A moment bootstrap for the extended Hubbard model on the body-centred cubic lattice at n = 5/8

Spin-½ electrons move on an infinite three-dimensional lattice. The bond vectors, in the lattice basis, are (1,0,0), (0,1,0), (0,0,1), (1,1,1). Each site has eight bonds.

  H = Σ_bonds [−t T_ij + V n_i n_j] + Σ_sites U d_i,

with T_ij = Σ_σ (c†_iσ c_jσ + h.c.), n_i = n_i↑ + n_i↓ and d_i = n_i↑ n_i↓. Here t = 1, V = 1.5 and U = 16. There are n = 5/8 electrons per site, and e is the ground-state energy per site. Which families of operators raise the lower bound on e most?

Bounds on e are rounded outwards (lower ones down, upper ones up). Gaps and percentages come from the rounded bounds.

For any operators O_a, the matrix ⟨O_a† O_b⟩ is positive semidefinite. The expectation values (moments) of a ground state averaged over the symmetries of H obey this. So the least energy of all symmetric moments that do, and that have the given density, is a lower bound, which a sum of squares certifies. Sites are named by position, so 100 is the site at (1,0,0). The equation of motion
  [c↑(111), H] = −[c↑(000) + c↑(011) + c↑(101) + c↑(110) + c↑(112) + c↑(121) + c↑(211) + c↑(222)] + 16 n↓(111) c↑(111) + 1.5 [n(000) + n(011) + n(101) + n(110) + n(112) + n(121) + n(211) + n(222)] c↑(111)
suggests which O to try.

Positive density matrices on single bonds, kept throughout, give e ≥ −3.2656. At that optimum the amplitudes g = ⟨c†_i↑ c_j↑⟩ around a site have Σg² = 8 × 0.3115² ≈ 0.776, above Pauli's limit ⟨n↑⟩(1 − ⟨n↑⟩) = 0.313 × 0.687 ≈ 0.215. Operators are taken from windows: those of radius 0 and 1, counted in bonds, around the sites 000 001 010 011 100 101 110 111 hold 8 and 40 sites. Taking as O every c_i and c†_i in the largest window gives −0.6421. That optimum has Σg² = 8 × 0.1339² ≈ 0.143. The site is empty, spin up, spin down or doubly occupied with probabilities 0.375, 0.3125, 0.3125 and 0, for which Cauchy–Schwarz allows 0.3125(√0.375 + √0)² ≈ 0.117, so no state has these moments. Adding b_iσ = (2n_i,−σ − 1)c_iσ gives −0.3855.

Upper bounds come from trial states. Uncorrelated sites, filled at random so as to minimize just the on-site terms, have energy 2.34375. A Hartree–Fock state in a doubled cell (local spins up to 0.44, a net spin of 0.19 per site, densities that differ by up to 0.80 on equivalent sites) gives e ≤ 0.8131. Separate rods holding 7/12 of the bonds, in matrix-product states of bond dimension 50, give e ≤ 1.2221. A gap is the distance from a lower bound to 0.8131, relative to the energy 2.34375 − 0.8131 ≈ 1.5307 gained over the uncorrelated sites.

Each round now tries every remaining family and keeps the best. One-site operators fill the window of radius 1, and the others that of radius 0, which has 13 bonds. Here a pair i, j is a bond; a triple i, j, k is any three connected sites; l is two bonds from i; ñ_i = n_i − 1; S is the spin. Adjoints and all spin components are included. The 4-site ρ is the density matrix of the sites 000 001 011 111. Trials above a size limit were skipped. Each entry is the rise of the rounded lower bound, in percent of the distance 1.1986 from −0.3855 to the upper bound, and 0 stands for anything under 0.05.
family | new moments at first | round 1 | round 2 | round 3 | round 4 | round 5 | round 6
{n_i, n_i², S_i, c†_i c_j} | 123 | 0 | 0.4 | 2.1 | 0.9 | kept | kept
{c_i c_i, c_i c_j} | 43 | 0 | 0 | 0 | 0 | 0 | 0
ñ_i c_j | 77 | 24.8 | kept | kept | kept | kept | kept
S_i c_j | 91 | 0.2 | 1.7 | 1.5 | 0.9 | 1.1 | 1.6
c†_i c_j c_j | 77 | 0 | 0.7 | 0.8 | 0.9 | 0.7 | 0.6
S_i S_j | 20 | 0 | 0 | 0 | 0 | 0 | 0
{c†_i b_j, b†_i b_j} | 154 | 0 | 0 | 0.1 | 0 | 1.3 | kept
c†_i c_j c_k | 953 | 0 | not tried | not tried | not tried | not tried | not tried
ñ_i ñ_j c_k | 612 | 0 | 2.0 | 2.8 | kept | kept | kept
c†_i c_l | 36 | 0 | 0 | 0 | 0 | 0 | 0.1
4-site ρ | 162 | 3.4 | 5.3 | kept | kept | kept | kept
Once ñ_i c_j is in, the gain from ñ_i ñ_j c_k grows from 0% to 2.0%.

In the ladder each row adds to those above it. The last columns are some uncertified means at one optimum. Sums and limits use their unrounded values.
added | moments | largest matrix | seconds for this solve alone | lower bound | gap | d_i | T_ij | n_i n_j | S_i·S_j | Σg² | its Cauchy–Schwarz limit
bonds only | 10 | 4 | <0.1 | −3.2656 | 266% | 0.055 | 1.246 | 0.141 | −0.105 | 0.776 | 0.204
c_i | 24 | 40 | <0.1 | −0.6421 | 95% | 0.000 | 0.536 | 0.250 | −0.057 | 0.143 | 0.117
b_i | 52 | 80 | 0.2 | −0.3855 | 78% | 0.040 | 0.512 | 0.169 | −0.072 | 0.131 | 0.194
ñ_i c_j | 129 | 106 | 0.4 | −0.0887 | 59% | 0.019 | 0.417 | 0.211 | −0.082 | 0.087 | 0.173
4-site ρ | 281 | 106 | 0.6 | −0.0249 | 55% | 0.019 | 0.419 | 0.223 | −0.038 | 0.088 | 0.173
ñ_i ñ_j c_k | 856 | 196 | 5 | 0.0092 | 53% | 0.022 | 0.418 | 0.220 | −0.052 | 0.087 | 0.177
{n_i, n_i², S_i, c†_i c_j} | 956 | 196 | 6 | 0.0203 | 52% | 0.021 | 0.418 | 0.225 | −0.073 | 0.087 | 0.175
{c†_i b_j, b†_i b_j} | 1243 | 196 | 8 | 0.0354 | 51% | 0.020 | 0.416 | 0.229 | −0.057 | 0.087 | 0.174
S_i c_j | 1430 | 222 | 11 | 0.0543 | 50% | 0.020 | 0.412 | 0.230 | −0.048 | 0.085 | 0.174

From the bound 0.0543 after round 6, leaving out c_i costs 0.4911; b_i costs 0.2107; ñ_i c_j costs 0.1366; {n_i, n_i², S_i, c†_i c_j} costs 0.0341; {c†_i b_j, b†_i b_j} costs 0.0213; S_i c_j costs 0.0189; 4-site ρ costs 0.0180; ñ_i ñ_j c_k costs 0.0154.

The gap 0.7588 of the best bound splits among the terms of H by the difference of their uncertified means:
term | coefficient per site | mean in the bound | in the best trial state | part of the gap
d_i | 16 | 0.0204 | 0.0385 | 0.290
T_ij | −4 | 0.4123 | 0.2825 | 0.519
n_i n_j | 6 | 0.2296 | 0.2212 | −0.050

Result: 0.0543 ≤ e ≤ 0.8131, a gap of 50%.